Anharmonic zero-point energy of ClNBr

In dimensionless normal coordinates q ∈ ℝ³, without rotational and Coriolis terms, model ClNBr by H = Σωᵢ(pᵢ² + qᵢ²)/2 + V₃ + V₄ + 0.006Σqᵢ⁶, with pᵢ = −i∂ᵢ. In cm⁻¹, ω₁ = 683 (N–Cl stretch), ω₂ = 577 (N–Br stretch) and ω₃ = 252 (bend), and

V₃ = −45q₁³ + 7.7q₁²q₂ − 15q₁²q₃ + 30q₁q₂² − 27q₂³ − 23q₂²q₃ − 5.4q₂q₃² − 4.8q₃³,
V₄ = 4.3q₁⁴ − 3.1q₁²q₂² − 1.3q₁²q₃² − 3q₁q₂³ + 2.2q₂⁴ + 3.1q₂³q₃ + 0.66q₂²q₃² + 0.18q₃⁴.

These are the leading terms, rounded, of a fit to B3LYP/def2-TZVPP gradients, and the sextic wall is added by hand. Bound the lowest eigenvalue E. All claims are about this model, not about experiment.

Bounds, including any figure marked "at least", are rounded outwards (lower ones down, upper ones up), and the threshold for t is rounded up. Widths and percentages come from the printed numbers.

The wall is needed. Without it, the potential along q = t(0, 1, −1) is 414.5t² − 4.6t³ − 0.06t⁴, negative beyond t = 53.2, so a wave packet moved out there has arbitrarily low energy.

The harmonic ground state has energy 756, plus ¾(4.3 + 2.2 + 0.18) + ¼(−3.1 − 1.3 + 0.66) = 4.075 from V₄ and 0.03375 from the wall. So E ≤ 760.10875. At second order, V₃'s mean slopes lower this by 52.5²/1366 + 39.35²/1154 + 26.2²/504 = 4.722, and its three-quantum states by 1.346 (0.741 from q₁³). The result, 754.041, is no bound.

For polynomials Wᵢ(q), ‖(∂ᵢ + Wᵢ)ψ‖² ≥ 0 says that pᵢ² ≥ ∂ᵢWᵢ − Wᵢ². So E ≥ L if the potential plus Σωᵢ(∂ᵢWᵢ − Wᵢ²)/2 − L is a sum of squares. A semidefinite program finds W and a Gram matrix of size 20, which are then made exact and checked. The slack is the distance from L to the best upper bound, 754.168, relative to the 5.94 by which the harmonic state lies above that.

terms in Wᵢ | coefficients | L | slack | time
linear | 12 | 525.1 | 3860% | 100 ms
linear, and qᵢ², qᵢ³ | 18 | 699.9 | 914% | 100 ms
any quadratic (without qᵢ³) | 30 | 686.6 | 1140% | 100 ms
cubic in qᵢ and one other mode | 48 | 753.19 | 16% | 200 ms
any cubic | 60 | 753.29 | 15% | 200 ms

Ritz's method gives E ≤ 755.44 with up to 2 quanta (10 states), 754.173 with up to 4 quanta (35 states) and 754.168 with up to 6 quanta (84 states). Up to 14 quanta change none of these digits.

The last certificate's largest terms are

W₁ ≈ q₁ − 0.065q₁² − 0.054 + 0.019q₂² − 0.008q₁q₃
W₂ ≈ 1.002q₂ − 0.046 − 0.046q₂² − 0.036q₂q₃ + 0.03q₁q₂
W₃ ≈ 0.998q₃ − 0.071 − 0.04q₁² − 0.019q₃² − 0.007q₂²

To first order, −45q₁³ calls for 3·(−45)/2049 = −0.066 as the coefficient of q₁² in W₁; the optimum has −0.065. The dual program is a relaxation: it minimizes the energy over moments of q that obey just these inequalities. The next table gives the fall in L when one Wᵢ alone is kept linear, and uncertified moments for linear W / cubic W / the best Ritz state.

mode | loss | ⟨q⟩ | ⟨q²⟩ | ⟨q⁴⟩
1 (683) | 64 | 0.014 / 0.077 / 0.076 | 0.678 / 0.512 / 0.511 | 38.95 / 0.46 / 0.79
2 (577) | 44 | 0.005 / 0.068 / 0.067 | 0.715 / 0.509 / 0.508 | 70.47 / 0.56 / 0.78
3 (252) | 8.2 | 0.102 / 0.105 / 0.105 | 1.005 / 0.516 / 0.515 | 70.29 / 0.79 / 0.80

Of the first row's slack, the second row (one-mode terms) removes 76%, and the fourth (those and pairs of modes) 99.57%. For this model of ClNBr, 753.29 ≤ E ≤ 754.168, a width of 0.12% of E. The harmonic value 756 is too high by at least 1.8, and the second-order one is not excluded. With the wall raised from 0.006, the same methods give [753.77, 754.25] (width 0.48) at 0.018 and [754.16, 754.51] (width 0.35) at 0.06.

Gaps and ratios use the printed bounds unless stated. Intermediate decimals and uncertified values are each rounded from full precision, but the second-order result uses the printed terms. The final lower bound is the row 'any cubic', and needs its whole certificate, not just the terms printed.